The vertical singlet–triplet gap of anthranilic acid, by partitioning

Anthranilic acid, C₇H₇NO₂, has the SMILES Nc1ccccc1C(=O)O, whose order numbers its heavy atoms. It is held planar, with these (y, z) in Å: N1 (−2.17, −0.46), C2 (−0.97, 0.18), C3 (−0.93, 1.60), C4 (0.28, 2.28), C5 (1.50, 1.59), C6 (1.48, 0.20), C7 (0.27, −0.52), C8 (0.28, −1.99), O9 (−0.70, −2.72), O10 (1.53, −2.53), H on N1 (−2.18, −1.47), H on N1 (−3.03, 0.06), H on O10 (1.39, −3.49). The other hydrogens lie on the outer bisectors, with C–H = 1.09 Å. Ĥ is the Coulomb Hamiltonian of 8 of its 12 valence π electrons (64 electrons in all are frozen) in 8 orbitals: π₃² π₄² π₅² π₆² of Hartree–Fock (RHF) in 6-31G, and the 4 virtual π combinations closest to the STO-3G space. Its rounded integrals define a finite-basis problem, not the continuum one. Energies are in mEh, with totals counted from E(RHF) = −473.165 Eh. The Fock levels are π₃ −484 (49% on O9), π₄ −450 (40% on N1), π₅ −355 (30% on C7), π₆ −294 (28% on C5), π₇ 155 (25% on C8), π₈ 240 (30% on C2), π₉ 295 (32% on C8) and π₁₀ 461. Percentages are uncertified weights of orbitals on atoms and, below, of vectors in excitations i → a of the RHF determinant (only the largest are listed). The active orbitals are then relaxed to minimize the mean energy of the two states below (CASSCF), and keep their names.

Bound G = E(triplet) − E(singlet) between the lowest states of each spin in these orbitals (labels in Cs), from growing sets of perturbatively selected configurations. Bounds are rounded outwards. Widths are taken from the printed bounds; other table entries, intermediate steps and diagnostics use unrounded values.

As an exception, the bounds on G come from the printed bounds on the two energies. The Ritz bound U is rounded up.

Each set starts from the heaviest configuration in its spin's lowest state, as found by an untimed diagonalization. The kept configurations give a Ritz bound U, with residual r. Replacing Ĥ's block among the others by anything smaller gives a lower bound, as a small Schur complement. Two choices are a flat floor q, and a scaled diagonal U + κ(D − U), with D each configuration's mean energy. The best q and κ are found from that whole block, and proved by Cholesky factorizations. For small r, the scaled bound is usually about U − e₂/κ, where e₂ = Σr²/(D − U) is the second-order correction.

The singlet (1764 ¹A′ states) starts from RHF's occupations. Its largest second-order terms are 7.01 (π₅ π₆ → π₇ π₈), 6.52 (π₆² → π₈²) and 4.21 (π₃² → π₇ π₉). With a residual norm of 226.22 and q = 109, the flat bound is 55.25 − √(53.75² + 226.22²) ≈ −177.3.
kept | ms | U | ‖r‖ | q | flat bound | e₂ | κ | scaled bound | state that limits κ
1 | 2800 | 1.5 | 226 | 109 | −177.3 | 60.4 | 0.25 | −140.1 | 44% π₆ → π₇
7 | 1700 | −18.1 | 203 | 115 | −169.6 | 40.5 | 0.29 | −123.1 | 40% π₆ → π₇
29 | 2200 | −47.4 | 137 | 133 | −133.4 | 16.4 | 0.36 | −92.2 | 36% π₆ → π₇
107 | 3100 | −61.5 | 80.1 | 312 | −82.6 | 4.30 | 0.53 | −70.7 | 10% π₃ π₆ → π₇ π₈
312 | 1900 | −65.5 | 44.6 | 407 | −70.5 | 1.11 | 0.58 | −67.6 | 8.0% π₃ π₆² → π₇² π₈
795 | 4000 | −66.67 | 17.7 | 649 | −67.17 | 0.157 | 0.67 | −66.92 | 7.6% π₃ π₆² → π₇ π₈ π₁₀
With 312 kept, the scaled bound is 0.76 under the uncertified −66.842, and the flat one 3.7. Plain U − e₂ is no bound: with 1 kept it gives −58.9, above that −66.842.

The triplet (2352 ³A′ states) starts from π₆ → π₈. Left outside is a state that is 69% π₆ → π₇, too low for a useful κ. With a residual norm of 227.75 and q = 90, the flat bound is 137.44 − √(47.44² + 227.75²) ≈ −95.2.
kept | ms | U | ‖r‖ | q | flat bound | e₂ | κ | scaled bound | state that limits κ
1 | 6800 | 184.9 | 228 | 90 | −95.2 | – | – | – | 69% π₆ → π₇
7 | 8100 | 159.6 | 213 | 221 | −34.4 | 59.5 | 0.19 | −3.9 | 47% π₃ → π₇
34 | 9800 | 126.7 | 187 | 247 | −22.6 | 35.0 | 0.29 | 14.1 | 22% π₅ π₆ → π₇²
131 | 7100 | 98.9 | 124 | 270 | −4.5 | 13.2 | 0.36 | 18.8 | 25% π₅ π₆ → π₇²
399 | 3700 | 85.9 | 72.9 | 446 | 46.5 | 3.67 | 0.55 | 72.1 | 5.2% π₃ π₄ π₆ → π₇² π₁₀
1060 | 7800 | 81.6 | 32.7 | 655 | 79.1 | 0.602 | 0.65 | 80.4 | 9.5% π₃ π₅ π₆² → π₇² π₈ π₁₀
With 399 kept, the scaled bound is 8.7 under the uncertified 80.802, and the flat one 34. Plain U − e₂ is no bound: with 7 kept it gives 100.1, above that 80.802. Ignoring the signs outside the kept 399, as Gershgorin's discs do, would cut κ from 0.55 to −1.07.

Row by row, with the better lower bound, G lies in [−96.7, 325.0], [14.2, 282.7], [61.5, 218.9], [80.3, 169.6], [137.6, 153.5] and [147.07, 148.52]. The last is [4.001, 4.042] eV, with a width of 0.98% of the uncertified |G| = 147.6 mEh. In this space the singlet is lower, as row 2 is the first to show.